Moment hierarchy for the spin-1/2 XYZ model in a field on a five-coordinated tetragonal net, J = (1, 1, 1), η = 0.5, Δ = 0.4, h = 3.5

Spins 1/2 with Pauli matrices X, Y, Z sit on an infinite five-coordinated tetragonal net. Its 3D cell has eight sites (A1 to A8), and A2(−1,0,−1) is A2 shifted by (−1,0,−1) cells. Each cell's 20 bonds form three symmetry classes:
class 1, J₁ = 1: A1–A2, A1–A2(−1,0,−1), A3–A4, A3–A4(0,−1,−1), A5–A6, A5–A6(0,0,−1), A7–A8(0,0,−1), A7–A8(1,1,0) (making chains)
class 2, J₂ = 1: A1–A7, A1–A7(−1,0,0), A2–A6, A2–A6(0,1,0), A3–A5, A3–A5(−1,0,0), A4–A8, A4–A8(0,1,0) (making chains)
class 3, J₃ = 1: A1–A3, A2–A4(1,0,0), A5–A7(0,−1,0), A6–A8 (making dimers)
H = Σ J (XᵢXⱼ + η YᵢYⱼ + Δ ZᵢZⱼ) − h Σ Zᵢ counts each bond once, with η = 0.5, Δ = 0.4 and h = 3.5. Bound the ground-state energy per site, e.

Bounds and proved ranges are rounded outwards (lower ends down, upper ends up). Gaps and percentages come from the printed numbers.

Let x₁, x₂, x₃ be the means of ⟨XX⟩ over each class, y₁, y₂, y₃ those of ⟨YY⟩ over each class, z₁, z₂, z₃ those of ⟨ZZ⟩ over each class and m that of ⟨Z⟩ over the sites. Then e = x₁ + x₂ + 0.5 x₃ + 0.5 y₁ + 0.5 y₂ + 0.25 y₃ + 0.4 z₁ + 0.4 z₂ + 0.2 z₃ − 3.5 m. Let each bond take the field 0.7 |J| from each end. One bond splits into blocks with ZZ = −1 and 1, with levels −1.9, 1.1, 0.4 ± √2.21. Term by term, e ≥ −(5/2) × 1.9 = −4.7500.

Any state bounds e from above. These repeat a unit along the given cell vectors, perhaps with commuting or disjoint gates on top, so that interval arithmetic can evaluate them on the infinite lattice.
optimized unit | repeated by | e ≤
eight unentangled spins | (1,0,0) (0,1,0) (0,0,1) | −2.8518
eight spins with 20 commuting gates exp(−iθSᶻSᶻ), one a bond, in local axes | (1,0,0) (0,1,0) (0,0,1) | −2.8783
one 16-site cluster | (1,0,0) (0,1,1) (0,1,−1) | −2.8694
one 16-site cluster joined by four 4-site gates | (1,0,0) (0,1,1) (0,1,−1) | −2.8781

The matrix ⟨P†Q⟩ over any list of operators is positive semidefinite in every state. A ground state averaged over symmetries keeps its energy, so entries can be equated under translations and 8 point operations, and many vanish or coincide by spin symmetries and time reversal. Optimizing over the remaining entries, or moments, is a semidefinite program, whose dual certificate is verified in interval arithmetic. The list is centred on A1, with 1 included, and reach is the sum of an operator's sites' distances from the centre, in bonds. For example, with A1, A2, A7, A3 as sites 0 to 3, the matrix's real part includes
P \ Q | X₀ | X₁ | X₂ | iZ₀Y₂ | iZ₀Y₃
X₀ | 1 | x₁ | x₂ | y₂ | y₃
X₁ | x₁ | 1 | ⟨X₁X₂⟩ | 0 | 0
X₂ | x₂ | ⟨X₁X₂⟩ | 1 | −z₂ | 0
iZ₀Y₂ | y₂ | 0 | −z₂ | 1 | ⟨Y₂Y₃⟩
iZ₀Y₃ | y₃ | 0 | 0 | ⟨Y₂Y₃⟩ | 1

rung | operators added (how many) | moments | e ≥ | relative gap to −2.8783 | seconds
1 | X, Y, Z to reach 1 (18); H's own bond strings to reach 1 (15) | 90 | −3.5949 | 25% | <0.1
2 | X, Y, Z to reach 2 (78) | 540 | −3.2351 | 12% | 0.1
3 | other Pauli strings on bonds to reach 1 (30) | 840 | −3.1139 | 8.2% | 0.2
4 | X, Y, Z to reach 3 (231) | 2698 | −3.0906 | 7.4% | 5

Starting from rung 3's −3.1139, each group of operators is either dropped or extended by one shell, and the extensions' gains were used to choose rung 4:
operators | e ≥ if dropped | next reach (how many) | moments | e ≥ if extended
X, Y, Z | −3.5616 | 3 (231) | 2698 | −3.0906
H's own bond strings | −3.1190 | 3 (75) | 2757 | −3.0918
other Pauli strings on bonds | −3.2351 | not run | – | –
Dropping X, Y, Z costs most, 0.4477 or 190% of that rung's gap. Of the extensions that were run, that of X, Y, Z gains most, 0.0233 or 9.9% of that rung's gap.

Rung 4 raises the −4.7500 found by hand to −3.0906, with a separate certificate that isn't printed. So −3.0906 ≤ e ≤ −2.8783, which is 0.0265 to 0.2388 below the unentangled state's −2.8518. Minimizing and maximizing a mean under rung 3 and e ≤ −2.8783 bounds it too.
symmetry-averaged mean | rung 4, uncertified | best trial state | proved range
x₁ | −0.448 | −0.342 | −0.781 to −0.015
x₂ | −0.449 | −0.342 | −0.781 to −0.019
x₃ | −0.603 | −0.512 | not run
y₁ | −0.140 | −0.027 | not run
y₂ | −0.141 | −0.027 | not run
y₃ | −0.162 | −0.027 | not run
z₁ | 0.156 | 0.413 | not run
z₂ | 0.156 | 0.413 | not run
z₃ | 0.158 | 0.450 | not run
m | 0.534 | 0.664 | 0.274 to 0.788
XX on A1–A6(0,1,0) (2 steps) | 0.014 | not run | −0.304 to 0.560
XX on A1–A4 (2 steps) | 0.420 | not run | −0.491 to 0.786
XX on A1–A3(0,1,0) (3 steps) | −0.588 | not run | −0.925 to 0.612
XX on A1–A8 (3 steps) | −0.008 | not run | not run
XX on A1–A1(0,1,0) (4 steps) | 0.606 | not run | not run

At other values of h, rung 3 and a state with commuting gates, its repeating unit and angles chosen afresh for each row, give these bounds, beside some of the rung's uncertified means:
h | e ≥ | e ≤ | relative gap | m | XX on A1–A6(0,1,0)
0.5 | −2.1794 | −1.7678 | 23% | 0.07 | 0.01
1.5 | −2.3332 | −1.9384 | 20% | 0.24 | 0.01
2.5 | −2.6487 | −2.3013 | 15% | 0.39 | 0.02
4.5 | −3.6984 | −3.6235 | 2.1% | 0.63 | 0.01
5.5 | −4.5548 | −4.5394 | 0.34% | 0.97 | 0.01
7.5 | −6.5290 | −6.5263 | 0.041% | 0.99 | 0.01